One electron on the bare nuclei of C₄H₃FO (SMILES CC#CC(=O)F)

The 9 nuclei of C₄H₃FO are fixed by this idealized Z-matrix, in bohr and degrees:
C1
C2 C1 2.75
C3 C2 2.25 C1 180
C4 C3 2.7 C2 180
O5 C4 2.3 C3 123
F6 C4 2.55 C3 118 O5 180
H7 C1 2.05 C2 111 O5 −25
H8 C1 2.05 C2 111 H7 −120
H9 C1 2.05 C2 111 H7 120
One nonrelativistic electron in ℝ³ has H = −½Δ − Σ Zᵢ/rᵢ in atomic units. We enclose the deepest levels of this ion, C₄H₃FO⁴³⁺.

Bounds are rounded outwards (lower ones down, upper ones up). Percentages come from the printed numbers.

Near a nucleus Z, the other 8 attract by Φ + U₁ + U₂ + …, where the multipole Uₗ has the angular mean square (Mₗrˡ)²/(2l+1), so M₁ is the field. Its 1s level should be near e = −Z²/2 − Φ. Distances are shown rounded, but all sums use them unrounded.
C1: Φ = 6/2.75 + 6/5 + 6/7.7 + 8/9.16 + 9/9.18 + 3×1/2.05 ≈ 7.479, so e ≈ −25.479. The fields, 0.79 from C2, 0.24 from C3, 0.24 from H7, 0.24 from H8 and 4 more, combine to M₁ = 1.08; M₂ = 0.263 and M₃ = 0.219.
C2: Φ = 6/2.75 + 6/2.25 + 6/4.95 + 8/6.50 + 9/6.55 + 3×1/3.98 ≈ 9.422, so e ≈ −27.422. The fields, 1.2 from C3, 0.79 from C1, 0.24 from C4, 0.21 from F6 and 4 more, combine to M₁ = 0.849; M₂ = 0.948 and M₃ = 0.141.
C3: Φ = 6/5 + 6/2.25 + 6/2.7 + 8/4.40 + 9/4.50 + 3×1/6.05 ≈ 10.404, so e ≈ −28.404. The fields, 1.2 from C2, 0.82 from C4, 0.44 from F6, 0.41 from O5 and 4 more, combine to M₁ = 0.087; M₂ = 1.02 and M₃ = 0.116.
C4: Φ = 6/7.7 + 6/4.95 + 6/2.7 + 8/2.3 + 9/2.55 + 3×1/8.65 ≈ 11.568, so e ≈ −29.568. The fields, 1.5 from O5, 1.4 from F6, 0.82 from C3, 0.24 from C2 and 4 more, combine to M₁ = 0.269; M₂ = 0.815 and M₃ = 0.500.
O5: Φ = 6/9.16 + 6/6.50 + 6/4.40 + 6/2.3 + 9/4.18 + 1/9.72 + 1/10.4 + 1/10.1 ≈ 8.003, so e ≈ −40.003. The fields, 1.1 from C4, 0.51 from F6, 0.31 from C3, 0.14 from C2 and 4 more, combine to M₁ = 2.02; M₂ = 0.620 and M₃ = 0.227.
F6: Φ = 6/9.18 + 6/6.55 + 6/4.50 + 6/2.55 + 8/4.18 + 1/10.5 + 1/9.72 + 1/10.0 ≈ 7.468, so e ≈ −47.968. The fields, 0.92 from C4, 0.46 from O5, 0.30 from C3, 0.14 from C2 and 4 more, combine to M₁ = 1.75; M₂ = 0.483 and M₃ = 0.156.

Cutting space into disjoint balls and their exterior, with Neumann conditions, lowers every level. For a nucleus alone in a ball of radius d, the slopes of hydrogen's regular s and p solutions at Zd give floors, in units of Z²: F (d = 1.2) has its first two levels above −0.501×81 and −0.136×81; O (d = 1) has its first two levels above −0.501×64 and −0.159×64; C (d = 0.8) has its first two levels above −0.509×36 and −0.193×36; H (d = 0.6) has no level under −2.557. In C4's ball the others attract by at most Σ Z/(distance − 0.8) ≈ 6/6.9 + 6/4.15 + 6/1.9 + 8/1.5 + 9/1.75 + 3×1/7.85, which rounds up to 16.4. The exterior's potential is harmonic, so it is lowest on some ball's surface. For each ball, here are that attraction, the floors under its first two levels, and the floor under the potential on its surface.
ball | others | first | second | surface
C1 | 9.9 | −28.3 | −16.9 | −17.4
C2 | 12.6 | −31.0 | −19.6 | −20.1
C3 | 14.0 | −32.4 | −21.0 | −21.5
C4 | 16.4 | −34.8 | −23.4 | −23.9
O5 | 11.4 | −43.5 | −21.6 | −19.4
F6 | 11.2 | −51.8 | −22.3 | −18.7
H8 (the worst H) | 10.4 | −13.0 | – | −12.1
So at most 6 levels lie under ρ = −23.9, set by C4's surface, and the ground energy is at least −51.8, against −968 for the united atom.

With that count, Temple's lower bound lies about σ²/(−23.9 − e) under the energy of a trial function with variance σ². A plain 1s has σ² ≈ M₁²/Z² + 9M₂²/2Z⁴ + 45M₃²/Z⁶. The factor 1 + Σ Uₗ(1/(lZ²) + r/((l+1)Z)), over l ≤ L, cancels those multipoles and gains about 9M₁²/4Z⁴ + 15M₂²/2Z⁶ + 525M₃²/8Z⁸.
C1: σ² ≈ 1.08²/36 + 0.263²/288 + 0.219²/1037 ≈ 0.033, and with every remainder bounded it is at most 0.033, costing 0.033/1.58 = 0.021. Polarizing gains 0.0020 + 1.1×10⁻⁵ + 1.9×10⁻⁶, and leaves σ² ≤ 0.00049, 0.00012, 5.4×10⁻⁵ for L = 1, 2, 3.
C2: σ² ≈ 0.849²/36 + 0.948²/288 + 0.141²/1037 ≈ 0.023, and with every remainder bounded it is at most 0.024, costing 0.024/3.52 = 0.0068. Polarizing gains 0.0013 + 0.00014 + 7.8×10⁻⁷, and leaves σ² ≤ 0.0036, 0.00012, 6.9×10⁻⁵ for L = 1, 2, 3.
C3: σ² ≈ 0.087²/36 + 1.02²/288 + 0.116²/1037 ≈ 0.0038, and with every remainder bounded it is at most 0.0040, costing 0.0040/4.50 = 0.00089. Polarizing gains 1.3×10⁻⁵ + 0.00017 + 5.3×10⁻⁷, and leaves σ² ≤ 0.0038, 4.5×10⁻⁵, 3.1×10⁻⁵ for L = 1, 2, 3.
C4: σ² ≈ 0.269²/36 + 0.815²/288 + 0.500²/1037 ≈ 0.0046, and with every remainder bounded it is at most 0.0048, costing 0.0048/5.67 = 0.00085. Polarizing gains 0.00013 + 0.00011 + 9.8×10⁻⁶, and leaves σ² ≤ 0.0028, 0.00033, 3.4×10⁻⁵ for L = 1, 2, 3.
O5: σ² ≈ 2.02²/64 + 0.620²/910 + 0.227²/5825 ≈ 0.064, and with every remainder bounded it is at most 0.065, costing 0.065/16.1 = 0.0040. Polarizing gains 0.0022 + 1.1×10⁻⁵ + 2.0×10⁻⁷, and leaves σ² ≤ 0.00064, 5.5×10⁻⁵, 4.1×10⁻⁵ for L = 1, 2, 3.
F6: σ² ≈ 1.75²/81 + 0.483²/1458 + 0.156²/11810 ≈ 0.038, and with every remainder bounded it is at most 0.038, costing 0.038/24.1 = 0.0016. Polarizing gains 0.0011 + 3.3×10⁻⁶ + 3.7×10⁻⁸, and leaves σ² ≤ 0.00022, 1.2×10⁻⁵, 8.5×10⁻⁶ for L = 1, 2, 3.

Lehmann's method treats the 6 functions together: if (H−λ)(H−ρ) is negative on the span of m of them, m levels lie between λ and ρ. Terms between sites are bounded by Cauchy–Schwarz. This and Ritz's upper bounds take 0.7 s of interval arithmetic. The table has each level's enclosure without polarization, its widths before rounding as L grows, and the best enclosure.
level | near | L=0 | widths at L=1, 2, 3 | best | width/Φ
1 | F6 | [−47.9696, −47.9679] | 9×10⁻⁶, 4×10⁻⁷, 3×10⁻⁷ | [−47.9690448, −47.9690444] | 5×10⁻⁶%
2 | O5 | [−40.0069, −40.0028] | 4×10⁻⁵, 3×10⁻⁶, 2×10⁻⁶ | [−40.005143, −40.005140] | 4×10⁻⁵%
3 | C4 | [−29.56894, −29.56809] | 0.0005, 6×10⁻⁵, 8×10⁻⁶ | [−29.568347, −29.568338] | 8×10⁻⁵%
4 | C3 | [−28.40458, −28.40368] | 0.0008, 1×10⁻⁵, 1×10⁻⁵ | [−28.40388, −28.40386] | 0.0002%
5 | C2 | [−27.4283, −27.4215] | 0.001, 4×10⁻⁵, 3×10⁻⁵ | [−27.42301, −27.42298] | 0.0003%
6 | C1 | [−25.500, −25.478] | 0.0003, 7×10⁻⁵, 3×10⁻⁵ | [−25.48071, −25.48067] | 0.0005%

The C levels spread over at least 4.08, from C4 up to C1. To more digits O5's e is in [−40.0028874, −40.0028873], so level 2 lies between 0.00225 and 0.00226 below it. The balls' −51.8 was 8.0% too low.